Exactly solvable pieces for the spin-1/2 Heisenberg model on the square-octagon lattice with the short diagonals of its octagons, J = (1, 1, 1)

Spins 1/2 sit on the infinite square-octagon lattice with the short diagonals of its octagons. Its 2D cell has four sites (A1 to A4), and A4(1,0) is A4 shifted by (1,0) cells. Each cell's 14 bonds form three symmetry classes:
class 1, J₁ = 1: A1–A2, A1–A4(1,0), A2–A3, A3–A4(1,0) (making squares)
class 2, J₂ = 1: A1–A3(0,−1), A2–A4 (making dimers)
class 3, J₃ = 1: A1–A2(1,0), A1–A2(0,−1), A1–A4, A1–A4(1,−1), A2–A3(−1,0), A2–A3(0,−1), A3–A4, A3–A4(1,1) (short diagonals, making separate nets)
H = Σ J Sᵢ·Sⱼ counts each bond once, with ħ = 1. Bound the ground-state energy per site, e.

Decimal bounds are rounded outwards (lower ones down, upper ones up). Gaps and percentages come from the printed numbers.

Let cₖ be the mean of ⟨S·S⟩ over class k. The classes have 1, 1/2 and 2 bonds per site, so e = c₁ + (1/2)c₂ + 2c₃. An operator inequality on a small piece, averaged over its symmetry copies, constrains c₁, c₂ and c₃ in any state. Minimizing e under such constraints gives a lower bound. A piece's sites are numbered as listed, and a sum of spins shares its letter with its quantum number.

Single bonds allow −3/4 ≤ c₁, c₂, c₃ ≤ 1/4, so e ≥ −21/8, with the optimum c = (−3/4, −3/4, −3/4).

Stars.
(a) On the seven-arm star {A1, A2, A4, A2(1,0), A2(0,−1), A3(0,−1), A4(1,0), A4(1,−1)}, K = S₂+…+S₈ and T = S₁+K give S₁·K = (1/2)T(T+1) − (1/2)K(K+1) − 3/8, with minimum −9/4 at (K, T) = (7/2, 3) (next −7/4 at (5/2, 2), then −5/4 at (3/2, 1)). Its bonds 1–2, 1–7 (class 1), 1–6 (class 2) and 1–3, 1–4, 1–5, 1–8 (class 3) give 2c₁ + c₂ + 4c₃ ≥ −9/4, which the last optimum's −21/4 violates.
By (a), e = (1/2)(2c₁ + c₂ + 4c₃) ≥ −9/8, now at c = (−1/4, −1/4, −3/8).

Simplices.
(b) On the triangle {A1, A2, A4}, T = S₁+S₂+S₃ gives S₁·S₂ + S₁·S₃ + S₂·S₃ = (1/2)T(T+1) − 9/8, with minimum −3/4 at T = 1/2 (next 3/4 at 3/2). Its bonds 1–2 (class 1), 2–3 (class 2) and 1–3 (class 3) give c₁ + c₂ + c₃ ≥ −3/4, which the last optimum's −7/8 violates.
The new optimum also rests on pieces of an earlier kind.
(c) On the four-arm star {A1, A4, A2(1,0), A2(0,−1), A4(1,−1)}, K = S₂+S₃+S₄+S₅ and T = S₁+K give S₁·K = (1/2)T(T+1) − (1/2)K(K+1) − 3/8, with minimum −3/2 at (K, T) = (2, 3/2) (next −1 at (1, 1/2), then 0 at (0, 1/2)). Its four bonds of class 3 give 4c₃ ≥ −3/2, which the last optimum's −3/2 just meets.
(d) On the six-arm star {A1, A2, A4, A2(1,0), A2(0,−1), A4(1,0), A4(1,−1)}, K = S₂+…+S₇ and T = S₁+K give S₁·K = (1/2)T(T+1) − (1/2)K(K+1) − 3/8, with minimum −2 at (K, T) = (3, 5/2) (next −3/2 at (2, 3/2), then −1 at (1, 1/2)). Its bonds 1–2, 1–6 (class 1) and 1–3, 1–4, 1–5, 1–7 (class 3) give 2c₁ + 4c₃ ≥ −2, which the last optimum's −2 just meets.
By (c), (d) and (b), e = (1/8)(4c₃) + (1/4)(2c₁ + 4c₃) + (1/2)(c₁ + c₂ + c₃) ≥ −3/16 − 1/2 − 3/8 = −17/16, now at c = (−1/4, −1/8, −3/8).

Complete multipartite pieces gain nothing, as c = (−1/4, −1/8, −3/8) still satisfies all 6 inequalities kept for these pieces, which aren't listed here.

Pieces with weighted inner bonds.
(e) On the 7-site piece {A1, A2(0,−1), A4(1,−1), A2, A4, A2(1,0), A4(1,0)}, K = S₄+S₅, L = S₆+S₇, M = S₂+S₃+K+L and T = S₁+M give 2S₁·M + S₆·S₇ + S₄·S₅ = T(T+1) − M(M+1) + (1/2)L(L+1) + (1/2)K(K+1) − 9/4, with minimum −7/2 at (K, L, M, T) = (0, 0, 1, 1/2), (0, 1, 2, 3/2) and (1, 1, 3, 5/2) (next −5/2 at (0, 1, 1, 1/2) and (1, 1, 2, 3/2)), up to swapping like groups of sites. Its bonds 1–4, 1–7 (class 1), 4–5, 6–7 (class 2) and 1–2, 1–3, 1–5, 1–6 (class 3), counted with their weights, give 4c₁ + 2c₂ + 8c₃ ≥ −7/2, which the last optimum's −17/4 violates.
By (e), e = (1/4)(4c₁ + 2c₂ + 8c₃) ≥ −7/8, now at c = (−1/2, 1/4, −1/4).

Trial states give upper bounds.
Put A2 and A4 down and A1 and A3 up in every cell. Then 4 of 4, 0 of 2 and 8 of 8 bonds are antiparallel, so c = (−1/4, 1/4, −1/4) and e ≤ −5/8 = −0.625.
On each antiparallel bond, with i up and j down, now apply exp(−2iθ SˣᵢSʸⱼ), and write s = sin θ, u = cos θ. These gates commute, and a partner of spin S shortens a site's mean spin by u^(2S). Summing 2S over a site's partners gives m = 6. With g = uᵐ⁻¹, a gated bond's ⟨S·S⟩ is multiplied by gᵢgⱼ + s(gᵢ + gⱼ), and any other's by u^(2S) for each partner that its ends don't share:
  c₁ = −(1/4)u¹⁰ − (1/2)su⁵
  c₂ = (1/4)u⁴
  c₃ = −(1/4)u¹⁰ − (1/2)su⁵
At s = 0.19, c ≈ (−0.29467, 0.23228, −0.29467) and e ≤ −0.7678.

Each row keeps the pieces above it, except in the last column. Gaps run from the exact fractions above to the −0.7678 of the gated state, relative to its magnitude.
pieces added | inequalities kept for these pieces (the strongest for each left side) | e ≥ | gap | e ≥ from these and single bonds
single bonds | 6 | −2.6250 | 242% | −2.6250
stars | 16 | −1.1250 | 47% | −1.1250
simplices | 1 | −1.0625 | 38% | −1.6250
complete multipartite pieces | 6 | −1.0625 | 38% | −1.5000
pieces with weighted inner bonds | 81 | −0.8750 | 14% | −0.8750
The last column also rests on:
  2c₂ + 2c₃ ≥ −2, from equal weights on the square {A1, A2, A4, A3(0,−1)} (opposite corners first)
  2c₁ + 4c₃ ≥ −5/2, from equal weights on the complete bipartite graph of 2 + 3 sites {A1, A3, A2, A4, A2(1,0)}
  4c₁ + 4c₃ ≥ −3, from equal weights on the complete bipartite graph of 2 + 4 sites {A1, A3, A2, A4, A2(1,0), A4(1,0)}
  for simplices, e = (1/2)(−c₂) + c₃ + (c₁ + c₂ + c₃) ≥ −1/8 − 3/4 − 3/4 = −13/8
  for complete multipartite pieces, e = (1/4)(2c₂ + 2c₃) + (1/4)(2c₁ + 4c₃) + (1/8)(4c₁ + 4c₃) ≥ −1/2 − 5/8 − 3/8 = −3/2
Of the inequalities kept in all rows together, 96 aren't printed above, as no bound in the table needs them.

So −0.8750 ≤ e ≤ −0.7678. With e ≤ −0.7678, single bonds and the lettered inequalities force c₂ ≥ −0.655; −0.375 ≤ c₃ ≤ −0.011.

Varying J₂ alone also uses:
  2c₁ + 3c₂ + 12c₃ ≥ −19/4, from weights 3 (1–2, 1–3, 1–4, 1–5, 1–6) and 1 (4–5, 4–6) on the 6-site piece {A1, A4, A2(1,0), A3(0,−1), A2(0,−1), A4(1,−1)}
  5c₁ + 4c₂ + 8c₃ ≥ −15/4, from weights 2 (1–2, 1–3, 1–4, 1–5, 1–6, 1–7, 1–8) and 1 (3–4, 5–6, 7–8) on the 8-site piece {A1, A2(0,−1), A2, A4, A2(1,0), A4(1,0), A3(0,−1), A4(1,−1)}
The bound is then a broken line:
J₂ | optimal c | e ≥
0 to 1 | (−1/2, 1/4, −1/4) | −1 + (1/8)J₂
1 to 19/11 | (−1/8, −1/16, −23/64) | −27/32 − (1/32)J₂
19/11 to 2 | (1/4, −3/4, −1/4) | −1/4 − (3/8)J₂